(s + d)⊗h pseudo-Jahn–Teller model with anharmonicity: lowest level of a sector

A level |s⟩ (σz = −1) and five degenerate levels |i⟩ (σz = +1) are mixed by five degenerate vibrations aᵢ. Their number of quanta, N = Σaᵢ†aᵢ, has no cut-off, and in units of one quantum
H = N + 1.5σz + 0.2N(N − 1) + 0.4Σᵢ(|s⟩⟨i| + |i⟩⟨s|)(aᵢ + aᵢ†).
Enclose the lowest energy E among the states that H connects to |s⟩ with no quanta.

Bounds are rounded outwards (lower ones down, upper ones up). Gaps, misses and percentage errors come from the printed numbers.

Rotations and reflections leave one state for each N: (Σaᵢ†²)ʲ on the starting state for N = 2j, and Σaᵢ†|i⟩⟨s| on that for N = 2j+1. Raising an |s⟩ state gives Σaᵢaᵢ† = N + 5 as the squared norm, and lowering it gives N. In this chain d(n) = ⟨n|H|n⟩ and β(n) = ⟨n−1|H|n⟩², counting sites from 0.
d(2j) = 2j − 1.5 + 0.2(2j)(2j−1) = 0.8j² + 1.6j − 1.5, β(2j) = 0.16(2j).
d(2j+1) = (2j+1) + 1.5 + 0.2(2j+1)(2j) = 0.8j² + 2.4j + 2.5, β(2j+1) = 0.16(2j+5).
Thus d = −1.5, 2.5, 0.9, 5.7, 4.9, 10.5, 10.5, 16.9, … and β = 0, 0.8, 0.32, 1.12, 0.64, 1.44, 0.96, 1.76, ….

For any weight q > 0, a link can lower the energy by at most qψ(n)² + (β/q)ψ(n−1)², by a completed square. So H ≥ diag R, with R(n) = d(n) − q(n) − β(n+1)/q(n+1) and q(0) = 0. The weights q(2j) = 0.8(2j) and q(2j+1) = 0.8(2j+5) give
R(2j) = 0.8j² + 1.6j − 1.5 − 0.8(2j) − 0.2 = 0.8j² − 1.7,
R(2j+1) = 0.8j² + 2.4j + 2.5 − 0.8(2j+5) − 0.2 = 0.8j² + 0.8j − 1.7.
So R = −1.7, −1.7, −0.9, −0.1, 1.5, … and E ≥ R(0) = −1.7.

Now keep sites 0 to 3 exact. For the tail, q(2j) = 2j and q(2j+1) = 2j+5 give
R(2j) = 0.8j² + 1.6j − 1.5 − 2j − 0.16 = 0.8j² − 0.4j − 1.66,
R(2j+1) = 0.8j² + 2.4j + 2.5 − (2j+5) − 0.16 = 0.8j² + 0.4j − 2.66.
Beyond site 3, R(n) ≥ R(4) = 0.74 ≥ x = −1.6969, so there the pivots of H − x, eliminated inwards by p(n) = d(n) − x − β(n+1)/p(n+1), are at least q(n). From q(4) = 4, rounding down:
p(3): 7.3969 − 0.64/4 → 7.2369
p(2): 2.5969 − 1.12/7.2369 → 2.4421
p(1): 4.1969 − 0.32/2.4421 → 4.0658
p(0): 0.1969 − 0.8/4.0658 → 0.0001
All are positive, so E ≥ −1.6969. The state ψ = (100, −22, 5, −1) has Σψ² = 10510 and Σdψ² = −15000 + 1210 + 22.5 + 5.7 = −13761.8, and the links subtract 2(2200√0.8 + 110√0.32 + 5√1.12) ≥ 4070.5, so ⟨H⟩ ≤ (−13761.8 − 4070.5)/10510 ≤ −1.6966.

The coupling lowers the level by S = d(0) − E ≈ 0.197. Each row is a separate certificate, whose pivots keep more digits than the worked ones.
last site kept | lower (pivots) | upper (chain cut there) | gap/S | time
1 | −1.6982 | −1.6908 | 0.038 | 4 ms
2 | −1.69678 | −1.69640 | 0.0019 | 3 ms
3 | −1.6967668 | −1.6967585 | 4.2e-5 | 3 ms
4 | −1.69676362 | −1.69676349 | 6.6e-7 | 3 ms
5 | −1.6967635855 | −1.6967635841 | 7.1e-9 | 3 ms

The bound −1.7 misses by 1.6% of S, of which 64% is ⟨R⟩ − R(0) and 36% the dropped squares. Uncertified, ⟨N⟩ ≈ 0.0511 and ⟨σz⟩ ≈ −0.908.

Second-order perturbation theory about site 0 gives −1.5 − 0.8/4 ≈ −1.700000, which is too low by 1.6% of S. Fourth order adds (0.8/4²)(0.8/4 − 0.32/2.4) ≈ 0.003333, and the sum, −1.696667, is too high by 0.049% of S.

With the couplings scaled by λ, new round weights, and the miss and S taken from each row's upper bound:
λ | bound from the least R | E | its miss/S
0.25 | −1.5125000 | [−1.5124871, −1.5124870] | 0.10%
0.5 | −1.550000 | [−1.549794, −1.549793] | 0.42%
1.5 | −1.9500 | [−1.9343, −1.9342] | 3.6%
2 | −2.3000 | [−2.2525, −2.2524] | 6.3%
3 | −3.200 | [−3.089, −3.088] | 7.1%